Six-state clock model on the hcp lattice, with J₁, J₁′ and J₃

The infinite hcp lattice consists of the integer points (x, y, z) with x − y ≡ 0 mod 3 for even z and x − y ≡ 1 mod 3 for odd z, with metric R² = x² + xy + y² + 2z². Each site has an angle φ that is a multiple of 60°, and H = Σ 2J cos(φᵢ − φⱼ), counting each pair once, with couplings labelled by symmetry class.

class | R² | example | pairs per site
1 | 3 | (0,0,0) to (1,1,0), Δz = 0 | 3
1′ | 3 | (0,0,0) to (1,0,1), Δz = ±1 | 3
3 | 8 | (0,0,0) to (0,0,2) | 1

Bound the ground-state energy per site, E₀, for (J₁, J₁′, J₃) = (3, −2, −1), (4, 2, −1), (6, −1, 6), (−4, 2, 3) and (−8, −1, 2).

With spatial averages C = ⟨2cos(φᵢ − φⱼ)⟩, the energy per site is E = 3J₁C₁ + 3J₁′C₁′ + J₃C₃. An inequality that holds in every state of a small cluster can be averaged over all the cluster's symmetry images. That makes it a linear constraint on these moments in any configuration, periodic or not. Below, a, b, c, … are the values on a cluster's sites, in order, and brackets give the classes of their pairs. Each step adds a constraint that the last optimum violates, and minimizes E again. The steps were picked from a wider search, with the final certificate known.

For (3, −2, −1), E = 9C₁ − 6C₁′ − C₃. Term by term, E ≥ −32 at the moments (C₁, C₁′, C₃) = (−2, 2, 2).
On the equilateral triangle a (0,0,0), b (1,1,0), c (−1,2,0) [all pairs in class 1], with [ab] for 2cos(a − b), [ab] + [ac] + [bc] ≥ −3 in all 6³ states, so L₁ = 1 + C₁ ≥ 0. It was −1 at the last optimum; now linear programming gives E ≥ −23 at (−1, 2, 2).
On the equilateral triangle a (0,0,0), b (1,1,0), c (1,0,1) [ab in class 1; ac, bc in 1′], 2[ab] − 3[ac] − 3[bc] ≥ −8 in all 6³ states, so L₂ = 4 + C₁ − 3C₁′ ≥ 0. It was −3; now E ≥ −17 at (−1, 1, 2).
On the regular tetrahedron a (2,−1,0), b (0,0,0), c (1,1,0), d (1,0,1) [ab, ac, bc in 1; ad, bd, cd in 1′], 2[ab] + 2[ac] − [ad] + 2[bc] − [bd] − [cd] ≥ −6 in all 6⁴ states, so L₃ = 2 + 2C₁ − C₁′ ≥ 0. It was −1; now E ≥ −64/5 at (−2/5, 6/5, 2).
On the sites of L₃, 2[ab] + 2[ac] − 3[ad] + 2[bc] − 3[bd] − 3[cd] ≥ −10 in all 6⁴ states, so L₄ = 10 + 6C₁ − 9C₁′ ≥ 0. It was −16/5; now E ≥ −12 at (−2/3, 2/3, 2).
The certificate is E + 12 = (15/4)L₃ + (1/4)L₄ + (2 − C₃), in which no term is negative. From above, a search of periodic cells suggests φ = 180° where x + y + z ≡ 0 mod 2; otherwise φ = 0° (4-site cell). Per cell 2cos(φᵢ − φⱼ) sums to −8 over 12, 8 over 12 and 8 over 4 pairs, which matches the optimum, so E₀ = −12.
Relative to the ordering energy (a uniformly random configuration’s energy minus this one’s), 12, the gap went 167%, 92%, 42%, 6.7%, 0, and dropping one constraint reopens it to 14% (L₃) or 6.7% (L₄). For general couplings the multipliers are (9J₁ + 6J₁′)/4 on L₃, (−J₁ − 2J₁′)/4 on L₄ and −J₃ on (2 − C₃). Varying J₃ alone, the proof holds for J₃ ≤ 0.

For (4, 2, −1), E = 12C₁ + 6C₁′ − C₃. With L₁ to L₄, E ≥ −26 at (−1, −2, 2).
On the sites of L₂, 2[ab] + 3[ac] + 3[bc] ≥ −8 in all 6³ states, so L₅ = 4 + C₁ + 3C₁′ ≥ 0. It was −3; now E ≥ −20 at (−1, −1, 2).
On the sites of L₃, 2[ab] + 2[ac] + [ad] + 2[bc] + [bd] + [cd] ≥ −6 in all 6⁴ states, so L₆ = 2 + 2C₁ + C₁′ ≥ 0. It was −1; now E ≥ −14 at (−1, 0, 2).
The certificate is E + 14 = 6L₆ + (2 − C₃). Take φ = 240° where x + y ≡ 0 mod 2; otherwise φ = 60° (4-site cell). Per cell 2cos(φᵢ − φⱼ) sums to −8 over 12, −8 over 12 and 8 over 4 pairs, and the moments are (−2/3, −2/3, 2), so E₀ = −14.
Relative to the ordering energy, 14, the gap went 86%, 43%, 0, and dropping one constraint reopens it to 43% (L₆). The simpler choice of φ = 180° where z ≡ 1 mod 2; otherwise φ = 0° (2-site cell) has moments (2, −2, 2), so the certificate's nonzero term is L₆ = 4, and it lies 6·4 = 24 above the lower bound.

For (6, −1, 6), E = 18C₁ − 3C₁′ + 6C₃. With L₁ to L₆, E ≥ −30 at (−1, 0, −2).
The certificate is E + 30 = 6L₃ + 3L₆ + 6(2 + C₃). Take φ = 300° where 4x + 3z ≡ 0, 11 mod 12; φ = 240° for 9, 10; φ = 180° for 7, 8; φ = 120° for 5, 6; φ = 60° for 3, 4; otherwise φ = 0° (12-site cell). Per cell 2cos(φᵢ − φⱼ) sums to −36 over 36, 0 over 36 and −24 over 12 pairs, which matches the optimum, so E₀ = −30.
Relative to the ordering energy, 30, dropping one constraint reopens the gap to 4.4% (L₃). Dropping just L₆ costs nothing. For general couplings the multipliers are (3J₁ − 6J₁′)/4 on L₃, (3J₁ + 6J₁′)/4 on L₆ and J₃ on (2 + C₃). Varying J₁′ alone, the proof holds for −3 ≤ J₁′ ≤ 3.

For (−4, 2, 3), E = −12C₁ + 6C₁′ + 3C₃. With L₁ to L₆, E ≥ −42 at (2, −2, −2).
On (0,0,0), (1,0,1), (0,0,2) [ab, bc in 1′; ac in 3], 3[ab] + 2[ac] + 3[bc] ≥ −8 in all 6³ states, so L₇ = 4 + 3C₁′ + C₃ ≥ 0. It was −4; now E ≥ −34 at (2, −2/3, −2).
On the sites of L₇, [ab] + 2[ac] + [bc] ≥ −4 in all 6³ states, so L₈ = 2 + C₁′ + C₃ ≥ 0. It was −2/3; now E ≥ −33 at (2, −1, −1).
The certificate is E + 33 = (3/2)L₇ + (3/2)L₈ + 12(2 − C₁). Take φ = 300° where z ≡ 0 mod 3; φ = 180° for 1; otherwise φ = 60° (6-site cell). Per cell 2cos(φᵢ − φⱼ) sums to 36 over 18, −18 over 18 and −6 over 6 pairs, which matches the optimum, so E₀ = −33.
Relative to the ordering energy, 33, the gap went 27%, 3.0%, 0, and dropping one constraint reopens it to 9.1% (L₇) or 3.0% (L₈). As C₁′ = −1 + (1/2)L₇ − (1/2)L₈, any configuration within ε of E₀ has −1 − (1/3)ε ≤ C₁′ ≤ −1 + (1/3)ε.

For (−8, −1, 2), E = −24C₁ − 3C₁′ + 2C₃. With L₁ to L₈, E ≥ −58 at (2, 2, −2).
On the sites of L₇, −[ab] + 2[ac] − [bc] ≥ −4 in all 6³ states, so L₉ = 2 − C₁′ + C₃ ≥ 0. It was −2; now E ≥ −54 at (2, 2, 0).
On the sites of L₇, −3[ab] + 2[ac] − 3[bc] ≥ −8 in all 6³ states, so L₁₀ = 4 − 3C₁′ + C₃ ≥ 0. It was −2; now E ≥ −53 at (2, 1, −1).
The certificate is E + 53 = (3/2)L₉ + (1/2)L₁₀ + 24(2 − C₁). Take φ = 300° where z ≡ 0 mod 6; φ = 240° for 1; φ = 180° for 2; φ = 120° for 3; φ = 60° for 4; otherwise φ = 0° (6-site cell). Per cell 2cos(φᵢ − φⱼ) sums to 36 over 18, 18 over 18 and −6 over 6 pairs, which matches the optimum, so E₀ = −53.
Relative to the ordering energy, 53, the gap went 9.4%, 1.9%, 0, and dropping one constraint reopens it to 1.9% (L₉) or 1.9% (L₁₀). For general couplings the multipliers are (3J₁′ + 3J₃)/2 on L₉, (−3J₁′ − J₃)/2 on L₁₀ and −3J₁ on (2 − C₁). Varying J₃ alone, the proof holds for 1 ≤ J₃ ≤ 3. Below 1 the structure is beaten by φ = 0° everywhere, with moments (2, 2, 2).

The searches whose results were kept took 0.8 s.